Ground-state phase diagram of the hard-core lattice gas on the centred rectangular lattice

The infinite centred rectangular lattice consists of the integer points (x, y) with x + y even, with metric R² = x² + 2y². Each site has an occupation n = 0 or 1, and H = Σ V nᵢnⱼ − Σ μ nᵢ, counting each pair once, with couplings labelled by symmetry class. No two particles may form a pair of class 1.

class | R² | example | pairs per site
1 | 3 | (0,0) to (1,1) | 2
2 | 4 | (0,0) to (2,0) | 1
3 | 8 | (0,0) to (0,2) | 1

Bound the ground-state energy per site, E₀, for all real V₂, V₃ and μ.

With spatial averages θ = ⟨n⟩ and P = ⟨nᵢnⱼ⟩, the energy per site is E = −μθ + V₂P₂ + V₃P₃. An inequality that holds in every state of a small cluster can be averaged over all the cluster's symmetry images. That makes it a linear constraint on these moments in any configuration, periodic or not. Below, a, b, c, … are the values on a cluster's sites, in order, and brackets give the classes of their pairs.

On the pair a (0,0), b (2,0) [in class 2], L₁ = ⟨b(1−a)⟩ = θ − P₂ ≥ 0.
On (0,0), (0,2) [in class 3], L₂ = ⟨b(1−a)⟩ = θ − P₃ ≥ 0.
On the rhombus a (1,−1), b (0,0), c (2,0), d (1,1) [ab, ac, bd, cd excluded; bc in class 2; ad in 3], the integer N = a+b+c+d has ⟨N⟩ = 4θ and ⟨N²⟩ = 4θ + 2P₂ + 2P₃, so (N−1)(N−2) ≥ 0 gives L₃ = 1 − 4θ + P₂ + P₃ ≥ 0.

These, with the obvious P₂ ≥ 0 and P₃ ≥ 0, enclose a polytope with 5 vertices. As E is linear, its least value at a vertex bounds E₀ from below.

vertex | k with Lₖ = 0 | θ | P₂ | P₃ | E
I | 1, 2 | 0 | 0 | 0 | 0
II | 1, 2, 3 | 1/2 | 1/2 | 1/2 | (V₂ + V₃ − μ)/2
III | 1, 3 | 1/3 | 1/3 | 0 | (V₂ − μ)/3
IV | 2, 3 | 1/3 | 0 | 1/3 | (V₃ − μ)/3
V | 3 | 1/4 | 0 | 0 | −μ/4

Periodic structures realize these:
I: the empty lattice.
II: particles only where x ≡ 0 mod 2 (2-site cell).
III: particles only where y ≡ 0 mod 3 (3-site cell).
IV: particles only where x ≡ 0 mod 3 (3-site cell).
V: particles only at (0,0), with periods (2,2), (2,−2) (4-site cell).

As all 5 are realized, the bound is always exact. A realized vertex is a ground state wherever no adjacent vertex (in brackets) is lower:
I: V₂ + V₃ ≥ μ (II), V₂ ≥ μ (III), V₃ ≥ μ (IV), μ ≤ 0 (V).
II: μ ≥ V₂ + V₃ (I), μ ≥ V₂ + 3V₃ (III), μ ≥ 3V₂ + V₃ (IV).
III: μ ≥ V₂ (I), V₂ + 3V₃ ≥ μ (II), μ ≥ 4V₂ (V).
IV: μ ≥ V₃ (I), 3V₂ + V₃ ≥ μ (II), μ ≥ 4V₃ (V).
V: μ ≥ 0 (I), 4V₂ ≥ μ (III), 4V₃ ≥ μ (IV).

The last table starts from the box in which each moment has its own range, and admits the Lₖ by cluster size. It counts the region's vertices and those that a structure realizes. The searches whose results were kept took under 0.01 s, with candidate clusters and inequalities already listed.

inequalities | vertices | realized | relative volume
none | 8 | 1 | 72.0
up to 2 sites | 5 | 1 | 24.0
up to 4 sites | 5 | 5 | 1.00